One electron on the bare nuclei of propyne

The 7 nuclei of C₃H₄ are fixed by this idealized Z-matrix, in bohr and degrees:
C1
C2 C1 2.25
C3 C2 2.75 C1 180
H4 C1 2 C2 180
H5 C3 2.05 C2 111
H6 C3 2.05 C2 111 H5 120
H7 C3 2.05 C2 111 H5 −120
One nonrelativistic electron in ℝ³ has H = −½Δ − Σ Zᵢ/rᵢ in atomic units. We enclose the deepest levels of this ion, C₃H₄²¹⁺.

Bounds are rounded outwards (lower ones down, upper ones up). Percentages come from the printed numbers.

Near a nucleus Z, the other 6 attract by Φ + U₁ + U₂ + …, where the multipole Uₗ has the angular mean square (Mₗrˡ)²/(2l+1), so M₁ is the field. Its 1s level should be near e = −Z²/2 − Φ. Distances are shown rounded, but all sums use them unrounded.
C1: Φ = 6/2.25 + 6/5 + 1/2 + 3×1/6.05 ≈ 4.863, so e ≈ −22.863. The fields, 1.2 from C2, 0.25 from H4, 0.24 from C3, 0.027 from H5 and 2 more, combine to M₁ = 1.25; M₂ = 0.711 and M₃ = 0.183.
C2: Φ = 6/2.25 + 6/2.75 + 1/4.25 + 3×1/3.98 ≈ 5.838, so e ≈ −23.838. The fields, 1.2 from C1, 0.79 from C3, 0.063 from H5, 0.063 from H6 and 2 more, combine to M₁ = 0.281; M₂ = 0.859 and M₃ = 0.128.
C3: Φ = 6/5 + 6/2.75 + 1/7 + 3×1/2.05 ≈ 4.988, so e ≈ −22.988. The fields, 0.79 from C2, 0.24 from C1, 0.24 from H5, 0.24 from H6 and 2 more, combine to M₁ = 0.798; M₂ = 0.232 and M₃ = 0.216.

Cutting space into disjoint balls and their exterior, with Neumann conditions, lowers every level. For a nucleus alone in a ball of radius d, the slopes of hydrogen's regular s and p solutions at Zd give floors, in units of Z²: C (d = 0.9) has its first two levels above −0.504×36 and −0.183×36; H (d = 0.6) has no level under −2.557. In C2's ball the others attract by at most Σ Z/(distance − 0.9) ≈ 6/1.35 + 6/1.85 + 1/3.35 + 3×1/3.08, which rounds up to 9.0. The exterior's potential is harmonic, so it is lowest on some ball's surface. For each ball, here are that attraction, the floors under its first two levels, and the floor under the potential on its surface.
ball | others | first | second | surface
C1 | 7.4 | −25.6 | −14.0 | −14.1
C2 | 9.0 | −27.2 | −15.6 | −15.7
C3 | 7.5 | −25.7 | −14.1 | −14.2
H5 (the worst H) | 7.9 | −10.5 | – | −9.6
So at most 3 levels lie under ρ = −15.7, set by C2's surface, and the ground energy is at least −27.2, against −242 for the united atom.

With that count, Temple's lower bound lies about σ²/(−15.7 − e) under the energy of a trial function with variance σ². A plain 1s has σ² ≈ M₁²/Z² + 9M₂²/2Z⁴ + 45M₃²/Z⁶. The factor 1 + Σ Uₗ(1/(lZ²) + r/((l+1)Z)), over l ≤ L, cancels those multipoles and gains about 9M₁²/4Z⁴ + 15M₂²/2Z⁶ + 525M₃²/8Z⁸.
C1: σ² ≈ 1.25²/36 + 0.711²/288 + 0.183²/1037 ≈ 0.045, and with every remainder bounded it is at most 0.046, costing 0.046/7.16 = 0.0064. Polarizing gains 0.0027 + 8.1×10⁻⁵ + 1.3×10⁻⁶, and leaves σ² ≤ 0.0025, 0.00020, 0.00014 for L = 1, 2, 3.
C2: σ² ≈ 0.281²/36 + 0.859²/288 + 0.128²/1037 ≈ 0.0048, and with every remainder bounded it is at most 0.0050, costing 0.0050/8.14 = 0.00061. Polarizing gains 0.00014 + 0.00012 + 6.4×10⁻⁷, and leaves σ² ≤ 0.0028, 5.5×10⁻⁵, 3.0×10⁻⁵ for L = 1, 2, 3.
C3: σ² ≈ 0.798²/36 + 0.232²/288 + 0.216²/1037 ≈ 0.018, and with every remainder bounded it is at most 0.019, costing 0.019/7.29 = 0.0026. Polarizing gains 0.0011 + 8.7×10⁻⁶ + 1.8×10⁻⁶, and leaves σ² ≤ 0.00035, 8.4×10⁻⁵, 2.4×10⁻⁵ for L = 1, 2, 3.

Lehmann's method treats the 3 functions together: if (H−λ)(H−ρ) is negative on the span of m of them, m levels lie between λ and ρ. Terms between sites are bounded by Cauchy–Schwarz. This and Ritz's upper bounds take 0.3 s of interval arithmetic. The table has each level's enclosure without polarization, its widths before rounding as L grows, and the best enclosure.
level | near | L=0 | widths at L=1, 2, 3 | best | width/Φ
1 | C2 | [−23.83900, −23.83837] | 0.0003, 1×10⁻⁵, 9×10⁻⁶ | [−23.838646, −23.838636] | 0.0002%
2 | C3 | [−22.9906, −22.9880] | 5×10⁻⁵, 1×10⁻⁵, 4×10⁻⁶ | [−22.989215, −22.989210] | 0.0001%
3 | C1 | [−22.8694, −22.8628] | 0.0004, 4×10⁻⁵, 3×10⁻⁵ | [−22.86577, −22.86573] | 0.0008%

The C levels spread over at least 0.972, from C2 up to C1. To more digits C1's e is in [−22.8628970, −22.8628969], so level 3 lies between 0.00283 and 0.00288 below it. The balls' −27.2 was 14% too low.